Rydberg blockade on a 15-site patch of the square lattice, at detuning Δ = −1

15 atoms sit on a square grid of spacing 1 (dots are empty):
  .  1  .  .  .
  2  3  4  5  6
  .  7  8  9  .
  . 10 11 12 13
  . 14  . 15  .
A radius of 1.6 blockades 34 pairs. No such pair may be doubly excited. In units of half the Rabi frequency, H = −Σ σˣᵢ − Δk on the allowed configurations, where k counts excited atoms and Δ = −1. Bound the lowest energy E₀.

Bounds, including those on Hψ/ψ, ⟨k⟩ and the cliques' levels, are rounded outwards (lower ones down, upper ones up). Widths come from the printed bounds.

Keeping the blockade only inside the cliques {1,2}, {3,4,7,8}, {5,6,9}, {10,11,14}, {12,13,15} enlarges the space, which can only lower the energy. Each clique is then a superatom whose drive grows as √size, with lowest level −(−1 + √(1 + 4×4))/2 > −1.562, −(−1 + √(1 + 4×3))/2 > −1.303 and −(−1 + √(1 + 4×2))/2 = −1, so E₀ ≥ −1.562 − 3×1.303 − 1 = −6.471.

Off-diagonal elements are ≤ 0, so E₀ ≥ min Hψ/ψ for any ψ > 0 (Barta). The N(k) configurations with k excitations leave at most F(k) atoms free to be excited. Take ψ = 0.44ᵏ. Then Hψ/ψ (last column) is lowest for an excited set that leaves the most free:
k | N | such a set | its free atoms | F | −k/0.44 + k − 0.44F ≥
0 | 1 | {} | {1…15} | 15 | −6.6
1 | 15 | {6} | {1,2,3,4,7,8,10…15} | 12 | −6.56
2 | 71 | {6,13} | {1,2,3,4,7,8,10,11,14} | 9 | −6.51
3 | 135 | {1,7,14} | {5,6,9,12,13,15} | 6 | −6.46
4 | 100 | {1,5,7,14} | {12,13,15} | 3 | −6.42
5 | 18 | {1,5,7,12,14} | {} | 0 | −6.37
So this ψ gives E₀ ≥ −6.60. From above, ψ = 0.4ᵏ weights the rows by N×0.16ᵏ ≈ 1, 2.40, 1.82, 0.553, 0.0655, 0.00189. The unrounded weights give ⟨k⟩ ≥ 1.364, so E₀ ≤ −(−1 + 2/0.4)⟨k⟩ ≤ −5.45.

Now let ψ be any function of k. Barta gives E₀ ≥ −6.52 if every ratio r(k) = ψ(k+1)/ψ(k) has F(k)r(k) ≤ 6.52 + k − k/r(k−1). Rounding each down:
  r(0) = 6.52/15 → 0.4346
  r(1) = (6.52 + 1 − 1/0.4346)/12 → 0.4349
  r(2) = (6.52 + 2 − 2/0.4349)/9 → 0.4356
  r(3) = (6.52 + 3 − 3/0.4356)/6 → 0.4388
  r(4) = (6.52 + 4 − 4/0.4388)/3 → 0.468
and finally 6.52 + 5 − 5/0.468 ≈ 0.84 ≥ 0. This is a tridiagonal eigenproblem with squared off-diagonals (k+1)F(k) = 15, 24, 27, 24, 15. Rayleigh's upper bound replaces F(k) by its mean (k+1)N(k+1)/N(k), giving 15, 2²×71/15 ≈ 18.9, 3²×135/71 ≈ 17.1, 4²×100/135 ≈ 11.9, 5²×18/100 ≈ 4.50.

Or each excited atom brings its own factor:
atoms | neighbours | factor | true occupation ≈
6, 14 | 6: {5,9} | 0.52 | 0.17
1, 2 | 1: {2,3,4} | 0.47 | 0.12
13, 15 | 13: {9,12,15} | 0.44 | 0.12
5, 10 | 5: {4,6,8,9} | 0.39 | 0.09
3 | 3: {1,2,4,7,8} | 0.35 | 0.07
12 | 12: {8,9,11,13,15} | 0.43 | 0.08
4, 7 | 4: {1,3,5,7,8,9} | 0.42 | 0.07
9, 11 | 9: {4,5,6,8,11,12,13} | 0.38 | 0.04
8 | 8: {3,4,5,7,9,10,11,12} | 0.32 | 0.04
Of the 340 configurations, none is worse than the first of these three:
  {1,6,8,13,14} excited, none free: 5 − 1/0.47 − 2/0.52 − 1/0.32 − 1/0.44 ≥ −6.372
  none excited, all free: −2×0.47 − 0.35 − 2×0.42 − 2×0.39 − 2×0.52 − 0.32 − 2×0.38 − 0.43 − 2×0.44 ≥ −6.340
  {2,4,6,11,13} excited, none free: 5 − 1/0.47 − 1/0.42 − 1/0.52 − 1/0.38 − 1/0.44 ≥ −6.336
So E₀ ≥ −6.372, against −6.60 with one factor.

Barta's and Rayleigh's bounds, each optimized separately, with parameters counted after symmetry and widths relative to the 5.5687 that driving provably gains:
  ψ(k), from the two tridiagonal eigenvalues (5 parameters): [−6.5139, −5.4698], 19%
  a factor per excited atom (9 parameters): [−6.3382, −5.5580], 14%
  × a function of k (13 parameters): [−5.9029, −5.5606], 6.1%
  × a factor per free atom (21 parameters): [−5.6142, −5.5685], 0.82%
  × pair factors at distance 2 in the blockade graph (38 parameters): [−5.5947, −5.5686], 0.47%
  eigenvector (all 340 configurations): [−5.5688, −5.5687]

Eigenvectors also give E₀ ≥ −5.2332 at Δ = −1.25 and −5.9383 at −0.75. By concavity in Δ, the ground state's ⟨k⟩ lies between 4(5.5687 − 5.2332) = 1.342 and 4(5.9383 − 5.5687) = 1.4784.